Casimir inequalities for the spin-1 Heisenberg J₁–J₂–J₃ chain

Each site n ∈ ℤ has a spin Sₙ of length 1 (ħ = 1), and

H = Σₙ [2 Sₙ·Sₙ₊₁ + 3 (Sₙ·Sₙ₊₂ + Sₙ·Sₙ₊₃)].

Bound the ground-state energy per site, e, in exact rationals by adding angular momenta.

Bounds and percentage ranges are rounded outwards (lower ends down, upper ends up), but a fraction's decimal after ≈ is rounded to the nearest. The gap and percentages come from the printed bounds.

Averaged over n, let x = ⟨Sₙ·Sₙ₊₁⟩, y = ⟨Sₙ·Sₙ₊₂⟩ and z = ⟨Sₙ·Sₙ₊₃⟩, so that e = 2x + 3y + 3z. A block here is two groups of spins, with one coupling inside each and one between them. The pairs in a group of total length A add up to [A(A + 1) − Σs(s + 1)]/2, and groups of lengths A ≥ B have a scalar product in [−B(A + 1), AB]. A block's lowest level is a linear inequality on the means, and a linear program combines these.

Single bonds give x ≥ −2, y ≥ −2 and z ≥ −2, so e ≥ −4 − 6 − 6 = −16.

Blocks of three spins:
- (S₁ + S₂ + S₄)² ≥ 0 puts its three pairs' sum at or above (0 − 3×2)/2, so x + y + z ≥ −3 (the last optimum had −6).
- With S₁ + S₂ of length 0, 1 or 2, 2 S₄·(S₁ + S₂) + S₁·S₂ is at least 0 − 2 = −2, −4 − 1 = −5 or −6 + 1 = −5, so x + 2y + 2z ≥ −5 (was −10).
Then e = (x + y + z) + (x + 2y + 2z) ≥ −3 − 5 = −8. An optimal point is x = −1, y = −1, z = −1.

Blocks of up to four spins:
- With S₁ + S₃ of length 0, 1 or 2, −S₂·(S₁ + S₃) + S₁·S₃ is at least 0 − 2 = −2, −1 − 1 = −2 or −2 + 1 = −1, so −2x + y ≥ −2.
- With S₃ + S₄ of length 0, 1 or 2, 2 (S₁ + S₆)·(S₃ + S₄) + 3 S₃·S₄ is at least 0 − 6 = −6, −6 − 3 = −9 or −12 + 3 = −9, so 3x + 4y + 4z ≥ −9 (was −11).
- S₄·(S₁ + S₂ + S₇) ≥ −1×(3 + 1), so y + 2z ≥ −4.
Then e = (1/14)(−2x + y) + (5/7)(3x + 4y + 4z) + (1/14)(y + 2z) ≥ −1/7 − 45/7 − 2/7 = −48/7 ≈ −6.8571. An optimal point is x = 3/7, y = −8/7, z = −10/7.

Blocks of five spins:
- S₄·(S₁ + S₂ + S₆ + S₇) ≥ −1×(4 + 1), so y + z ≥ −5/2 (was −18/7).
Then e = (2/3)(3x + 4y + 4z) + (1/3)(y + z) ≥ −6 − 5/6 = −41/6 ≈ −6.8333. An optimal point is x = 1/3, y = −4/3, z = −7/6. Such blocks of six gain nothing in x, y and z alone.

Bring in the uncoupled p = ⟨Sₙ·Sₙ₊₄⟩, q = ⟨Sₙ·Sₙ₊₅⟩ and r = ⟨Sₙ·Sₙ₊₆⟩, which must cancel in the end:
- With S₁ + S₂ + S₅ + S₇ of length 0, 1, 2, 3 or 4, 3 S₄·(S₁ + S₂ + S₅ + S₇) + S₁·S₂ + S₁·S₅ + S₁·S₇ + S₂·S₅ + S₂·S₇ + S₅·S₇ is at least −4, −9, −10, −10 or −9, so 4x + 4y + 7z + p + q + r ≥ −10.
- With S₁ + S₂ + S₆ + S₇ of length 0, 1, 2, 3 or 4, 4 S₄·(S₁ + S₂ + S₆ + S₇) + S₁·S₂ + S₁·S₆ + S₁·S₇ + S₂·S₆ + S₂·S₇ + S₆·S₇ is at least −4, −11, −13, −14 or −14, so 2x + 8y + 8z + p + 2q + r ≥ −14.
- With S₁ + S₂ + S₃ + S₆ + S₇ of length 0, 1, 2, 3, 4 or 5, 4 S₄·(S₁ + S₂ + S₃ + S₆ + S₇) + S₁·S₂ + S₁·S₃ + S₁·S₆ + S₁·S₇ + S₂·S₃ + S₂·S₆ + S₂·S₇ + S₃·S₆ + S₃·S₇ + S₆·S₇ is at least −5, −12, −14, −15, −15 or −14, so 7x + 9y + 9z + 2p + 2q + r ≥ −15.
- With S₁ + S₂ + S₃ of length 0, 1, 2 or 3, −2 S₇·(S₁ + S₂ + S₃) + S₁·S₂ + S₁·S₃ + S₂·S₃ is at least 0 − 3 = −3, −2 − 2 = −4, −4 + 0 = −4 or −6 + 3 = −3, so 2x + y − 2p − 2q − 2r ≥ −4.
- With S₁ + S₂ of length 0, 1 or 2, −2 S₆·(S₁ + S₂) + S₁·S₂ is at least 0 − 2 = −2, −2 − 1 = −3 or −4 + 1 = −3, so x − 2p − 2q ≥ −3.
- S₁·S₆ ≤ 1×1, so q ≤ 1.
Then e = (29/477)(4x + 4y + 7z + p + q + r) + (77/477)(2x + 8y + 8z + p + 2q + r) + (68/477)(7x + 9y + 9z + 2p + 2q + r) + (29/159)(2x + y − 2p − 2q − 2r) + (34/477)(x − 2p − 2q) − (77/477)q ≥ −290/477 − 1078/477 − 340/159 − 116/159 − 34/159 − 77/477 = −55/9 ≈ −6.1111. An optimal point is x = 1/9, y = −8/9, z = −11/9, p = 5/9, q = 1, r = 1/9.

All two-group blocks of up to six among seven consecutive spins, with 6 unknowns, stay at −55/9. The uncoupled p, q and r were picked with hindsight, by trying subsets of the means in this program's certificate.

From above, take products of blocks in which two groups at full length are coupled to their least total spin. The projection theorem gives the moments, and a bond between blocks has their product. Periods of 1, 2, 3, 4 and 6 sites were searched.
- Single spins, repeated every six sites: point S₁, S₂, S₆ up and S₃, S₄, S₅ down. Then x = (4×1 − 2×1)/6 = 1/3, y = (−4×1 + 2×1)/6 = −1/3 and z = −1, so e ≤ −10/3 ≈ −3.3333.
- Pairs: nothing lower was found.
- Up to four spins, repeated every four sites: couple S₁ + S₆ (spin 2) with S₃ + S₄ (spin 2) to a singlet, so that, for example, ⟨S₁·S₃⟩ = −3/2. Then x = (3×0 + 1)/4 = 1/4, y = (−2×3/2 + 2×0)/4 = −3/4 and z = (−2×3/2 + 2×0)/4 = −3/4, so e ≤ −4.

Numerically, weighted clusters of 8 spins certify e ≥ −5.779 (2 s), and a matrix-product state of bond dimension 32 certifies e ≤ −5.326 (0.7 s). The gap between the rational bounds −55/9 and −4 is 2.11, about 40% of |e| ≈ 5.326. By the numerical bounds, the rational lower bound's own error is 15 to 38% of that gap.

The matrix-product state has x = 0.288, y = −1.003, z = −0.964, p = 0.287, q = 0.823 and r = 0.230 (uncertified). Its excess over −55/9, which includes its own error, is the sum of each inequality's slack times its multiplier:

inequality | slack | multiplier | product
4x + 4y + 7z + p + q + r ≥ −10 | 1.732 | 29/477 | 0.105
2x + 8y + 8z + p + 2q + r ≥ −14 | 1.003 | 77/477 | 0.162
7x + 9y + 9z + 2p + 2q + r ≥ −15 | 1.763 | 68/477 | 0.251
2x + y − 2p − 2q − 2r ≥ −4 | 0.893 | 29/159 | 0.163
x − 2p − 2q ≥ −3 | 1.068 | 34/477 | 0.076
q ≤ 1 | 0.177 | 77/477 | 0.029

These products, from the rounded means, add up to 0.786.

With coupling J on the y and z bonds, e = 2x + Jy + Jz. Keep to coupled pairs. Other blocks then matter too, and give x ≥ −3/2, 4x + y ≥ −5, 2x + z ≥ −4, x + z ≥ −5/2, 10x + 7y + 4z ≥ −12, z ≥ −3/2 and 2x + 2y + 3z ≥ −6.

J | optimal x, y, z | e ≥
0 to 14/13 | −3/2, 1, −1 | −3
14/13 to 7/5 | −1, 4/7, −3/2 | −2 − (13/14)J
7/5 to 13/8 | −1/4, −1/2, −3/2 | −1/2 − 2J
13/8 to 8/3 | −3/25, −18/25, −36/25 | −6/25 − (54/25)J
8/3 to 8 | 1/3, −4/3, −7/6 | 2/3 − (5/2)J